The ground-state spin of Fe₄Mn₄ as a butterfly with four outer sites

Sites 1, 2, 3, 4 are Fe³⁺ (s = 5/2); sites 5, 6, 7, 8 are Mn³⁺ (s = 2). H = Σ J Sᵢ·Sⱼ over 13 bonds (model values, cm⁻¹):
J = 40 on 1–3, 1–4, 2–3, 2–4
J = 20 on 3–5, 3–7, 4–6, 4–8
J = 10 on 1–2, 1–5, 1–6, 2–7, 2–8
Without diagonalizing, which total spin from 0 to 18 has the least energy E(S)? M is the total Sᶻ.

Bounds, including those in the coupled state's steps, are rounded outwards (lower ones down, upper ones up). Differences and the percentage come from the printed bounds.

Lieb–Mattis fails on the loop 1–2–3–1, with its 3 antiferromagnetic bonds. A best collinear state turns 3, 4 down and frustrates 1–2, 1–5, 1–6, 2–7, 2–8, for an energy −1662.5 + 2×262.5 = −1137.5 and |M| = 8.

S(A) sums the spins on the sites A, and a ⊗ b → c gives the sizes of two spins and of their sum. In a coupled state Sᵢ acts as gᵢS(A) (projection theorem), with g = 1 at first. Joining A to B adds the energy K times the product S(A)·S(B), where K = Σ J gᵢgⱼ over the bonds between them:
  Align S(1,2,6,8) to 9: g = 2/9 for s = 2 and 5/18 for s = 5/2, inner bonds 10×6.25 + 2×10×5 = 162.5.
  Align S(5,7) to 4: g = 1/2.
  S(1,2,6,8) with S₄, 9 ⊗ 5/2 → 13/2: product (48.75 − 90 − 8.75)/2 = −25, K = 2×40×(5/18) + 2×20×(2/9) = 280/9, energy −7000/9; g scales by (90 − 25)/48.75 = 4/3 and −1/3.
  S(1,2,4,6,8) with S(5,7), 13/2 ⊗ 4 → 21/2: product (120.75 − 48.75 − 20)/2 = 26, K = 2×10×(10/27)×(1/2) = 100/27, energy 2600/27; g scales by (48.75 + 26)/120.75 = 13/21 and 8/21.
  S(1,2,4…8) with S₃, 21/2 ⊗ 5/2 → 8: product (72 − 120.75 − 8.75)/2 = −28.75, K = 2×40×(130/567) + 2×20×(4/21) = 14720/567, energy < −746.38.
So min E ≤ 162.5 − 7000/9 + 2600/27 − 746.38 < −1265.3, with S = 8. A matrix-product state certifies E(8) ≤ −1301.7. Any sector with a lower bound above that is out.

Split H − 137M into solvable pieces, whose minima add up to a lower bound. M′ is a piece's own M:
  4 S₃·S(5,7) − 12.5M′ is least at 5/2 ⊗ 4 → 5/2: 4×(−10) − 12.5×(5/2) = −71.25; likewise S₄·S(6,8)
  3 S₃·S(1,5,7) − 15M′ is least at 5/2 ⊗ 13/2 → 4: 3×(−18.75) − 15×4 = −116.25; likewise S₃·S(2,5,7), S₄·S(1,6,8) and S₄·S(2,6,8)
  2.5 S(1,2,3)² − 12.5M′ is least at spin 3/2: 2.5×3.75 − 12.5×(3/2) = −9.375; likewise S(1,2,4)²
  5 S(1,3,5)² − 30M′ is least at spin 2: 5×6 − 30×2 = −30; likewise S(1,4,6)², S(2,3,7)² and S(2,4,8)²
  22 S(1,2)·S(3,4) − 22M′ is least at 5 ⊗ 5 → 0: 22×(−30) − 22×0 = −660
Bonds in several pieces get their full J: 2×5 = 10 on 1–2; 22 + 10 + 5 + 3 = 40 on 1–3; 10 + 4 + 2×3 = 20 on 3–5 (and bonds equivalent by symmetry). The pieces' fields total 2×30 + 22 + 2×15 + 2×12.5 = 137 on 1, 2, 3, 4; 30 + 2×15 + 12.5 = 72.5 on 5, 6, 7, 8. The field missing on single spins costs at most 4×64.5×2 = 516. Subtract the squares' s(s+1) terms, 601.25. The sum is −2×71.25 − 4×116.25 − 2×9.375 − 4×30 − 660 − 516 − 601.25 = −2523.5, so at M = S, E(S) ≥ −2523.5 + 137S. That reaches −1301.7 at S ≈ 8.92, and excludes S ≥ 9.

A moment bound minimizes ⟨H⟩ requiring only ⟨O†O⟩ ≥ 0 for spin polynomials O of a given degree (at degree 3, scalars and vectors on connected sites), and that S² acts as S(S+1) in the moments used. Optimality adds two facts about a sector's lowest state: ⟨[H, Sᵢ·Sⱼ×Sₖ]⟩ = 0, and ⟨[O, [H, O]]⟩ ≥ 0 for O = Σ c Sᵢ·Sⱼ. Certified bounds on E(S) (costs are for S = 8), with a dash where one wasn't run:
S | multiplets | degree 1 (10 moments, <0.1 s) ≥ | degree 2 (128, 0.1 s) ≥ | + optimality (128, 0.2 s) ≥ | + degree 3 (645, 0.8 s) ≥ | trial ≤
0 | 1650 | −1417.1 | −1217.9 | – | – | –
1 | 4735 | −1452.7 | −1230.0 | – | – | –
2 | 7221 | −1476.6 | −1242.4 | – | – | –
3 | 8844 | −1498.2 | −1254.5 | – | – | –
4 | 9500 | −1518.2 | −1266.0 | – | – | –
5 | 9250 | −1536.7 | −1276.7 | – | – | –
6 | 8290 | −1553.9 | −1286.6 | – | – | –
7 | 6890 | −1569.8 | −1295.7 | −1295.2 | −1291.7 | −1291.2
8 | 5326 | −1584.6 | −1303.5 | −1302.9 | −1301.8 | −1301.7
9 | 3829 | −1598.3 | −1153.8 | −1153.0 | −1149.0 | −1148.7
The spins not listed are already excluded.

Degree 1 removes none; degree 2 removes S = 0 to 7. E(8) is enclosed to 0.1 cm⁻¹ (0.0077% of 1301.7). So the ground state has S = 8, as the collinear state suggests. The lowest level of another spin lies between −1291.7 + 1301.7 = 10 and −1291.2 + 1301.8 = 10.6 cm⁻¹ higher.

Uncertified mean ⟨Sᶻᵢ⟩ at M = S = 8 in the last relaxation (trial state in brackets): 2.10 (2.11) on {1,2}, −2.03 (−2.03) on {3,4}, 1.96 (1.96) on {5,6,7,8}. Over all sites they add up to M, apart from rounding.